Bounds on the spin states of a linear bridge between two e_g¹ ions

The cluster has five orbitals and four electrons, with model parameters in eV:
- ions A and B: orbitals z² and x²−y² at ε = 2, with x²−y² raised by 0.5; U = 6, J = 1
- ligand L: orbital z at ε = 0; no interaction
Each atom has Σ εᵢnᵢ + U Σ nᵢ↑nᵢ↓, plus Kanamori's (U − 5J/2)nᵢnⱼ − 2J Sᵢ·Sⱼ + J(c†ᵢ↑c†ᵢ↓cⱼ↓cⱼ↑ + h.c.) for each pair of its orbitals. The hopping −t Σσ (c†ᵢσ cⱼσ + h.c.) has t = 1 for A(z²)–L(z) and B(z²)–L(z).

E(S) is this finite model's lowest energy with total spin S, measured from 4 eV, the rounded minimum without hopping. Which spin is lowest, and how much of the Hilbert space does a proof need?

Bounds are rounded outwards (lower ones down, upper ones up, after a tiny safety margin that can shift even round values). Unless stated otherwise, differences and percentages come from the printed numbers, and those marked ≤ are rounded up.

Write n(s) for an atom with n electrons and spin s. The atomic multiplets used below are
- A and B: 0(0) at 0; 1(1/2) at 2; 2(0) at 9.382 and 11.618; 3(1/2) at 20; 4(0) at 35
- L: 0 for any filling

Sort the states of spin S into classes by the multiplet on each atom, merging classes that differ by a symmetry of the bond pattern. If a state's parts have lengths xₖ, then ⟨H⟩ ≥ Σ fₖxₖ² − 2Σ τₖₗxₖxₗ, where fₖ is class k's atomic energy and τₖₗ, for l < k, is the norm of the hopping between two classes. So this comparison matrix's lowest eigenvalue bounds E(S) from below. H also conserves the parity of the electron count in each of {A(z²), L(z), B(z²)}, A(x²−y²) and B(x²−y²), so each parity sector can have its own matrix, and E(S) is at least the least of their bounds. Numerically a lowest state lies in (even, even, even) for S = 0 and 1. There the matrix has 11 classes for S = 0 and five classes for S = 1.

class | A L B | f | τ to earlier rows, S = 0 | τ to earlier rows, S = 1 | x² at the bound, S = 0 | true weight
1 | 1(1/2) 2(0) 1(1/2) | 0 | – | – | 0.963 | 0.963
2 | 2(0) 2(0) 0(0) | 5.382 | – | no such state | 0.002 | 0.002
3 | 2(0) 1(1/2) 1(1/2) | 7.382 | 1.20 to 1, 1.41 to 2 | 1.20 to 1 | 0.028 | 0.028
4 | 2(0) 2(0) 0(0) | 7.618 | – | no such state | 0.0002 | 0.0002
5 | 2(0) 1(1/2) 1(1/2) | 9.618 | 0.743 to 1, 1.41 to 4 | 0.743 to 1 | 0.006 | 0.006
6 | 2(0) 0(0) 2(0) | 14.764 | 1.70 to 3 | no such state | 0.0004 | 0.0004
7 | 3(1/2) 1(1/2) 0(0) | 16 | 0.743 to 2, 1.20 to 4 | – | 0.00001 | <10⁻⁵
8 | 2(0) 0(0) 2(0) | 17 | 0.743 to 3, 1.20 to 5 | no such state | 0.0002 | 0.0002
9 | 3(1/2) 0(0) 1(1/2) | 18 | 0.526 to 3, 0.851 to 5, 1.00 to 7 | 0.526 to 3, 0.851 to 5, 1.00 to 7 | 0.00008 | <10⁻⁵
10 | 2(0) 0(0) 2(0) | 19.236 | 1.05 to 5 | no such state | 0.00002 | 0.00002
11 | 4(0) 0(0) 0(0) | 31 | 1.41 to 7 | no such state | <10⁻⁵ | <10⁻⁵

With their entries unrounded, the matrices' lowest eigenvalues are at least −0.2660 and −0.2470. Next, keep all states below a cut in f. Alone they give an upper bound. Keeping their coupling to the rest, whose own block is replaced by floors from its comparison matrix, gives a lower bound. For S = 0 the cuts keep 3, 4, 10, 24 and 33 of 50 states. The last row is a verified diagonalization, and the others took 0.2 s in all.

method | E(0) | E(1)
classes by charge alone | ≥ −0.735 | ≥ −0.742
classes by multiplet | ≥ −0.266 | ≥ −0.247
classes by multiplet and parity | ≥ −0.266 | ≥ −0.247
cut at 1 eV | [−0.266, 0.001] | [−0.247, 0.001]
cut at 3 eV | [−0.266, 0.001] | [−0.247, 0.001]
cut at 6 eV | [−0.266, 0.001] | [−0.247, 0.001]
cut at 10 eV | [−0.265, −0.256] | [−0.246, −0.245]
cut at 16 eV | [−0.265, −0.261] | [−0.246, −0.245]
all states | [−0.2645, −0.2644] | [−0.2458, −0.2457]

For S = 0 the multiplet bound in the sector shown misses the last row's upper end by 0.0016 eV, or 0.61% of |E(0)|, which measures the gain from hopping. Making the true state's couplings between classes all negative accounts for 100% of the unrounded slack; that part is interference around loops of classes. The ground state is a singlet, as the same diagonalization puts the spins not shown at or above 5.49 eV, and the triplet is 18.6 to 18.8 meV higher. Given its upper bound, the rows down to classes by multiplet already exclude the other spin shown.

With every hopping scaled, the bound by multiplet and parity and a numerical eigenvector give these brackets.

factor | E(0) | E(1) | width/|E(0)|
0.25 | [−0.01590, −0.01588] | [−0.01582, −0.01581] | ≤0.13%
0.5 | [−0.06418, −0.06408] | [−0.06296, −0.06287] | 0.16%
1.5 | [−0.6305, −0.6219] | [−0.681, −0.565] | 1.4%
2 | [−1.37152, −1.37151] | [−1.586, −1.366] | ≤0.01%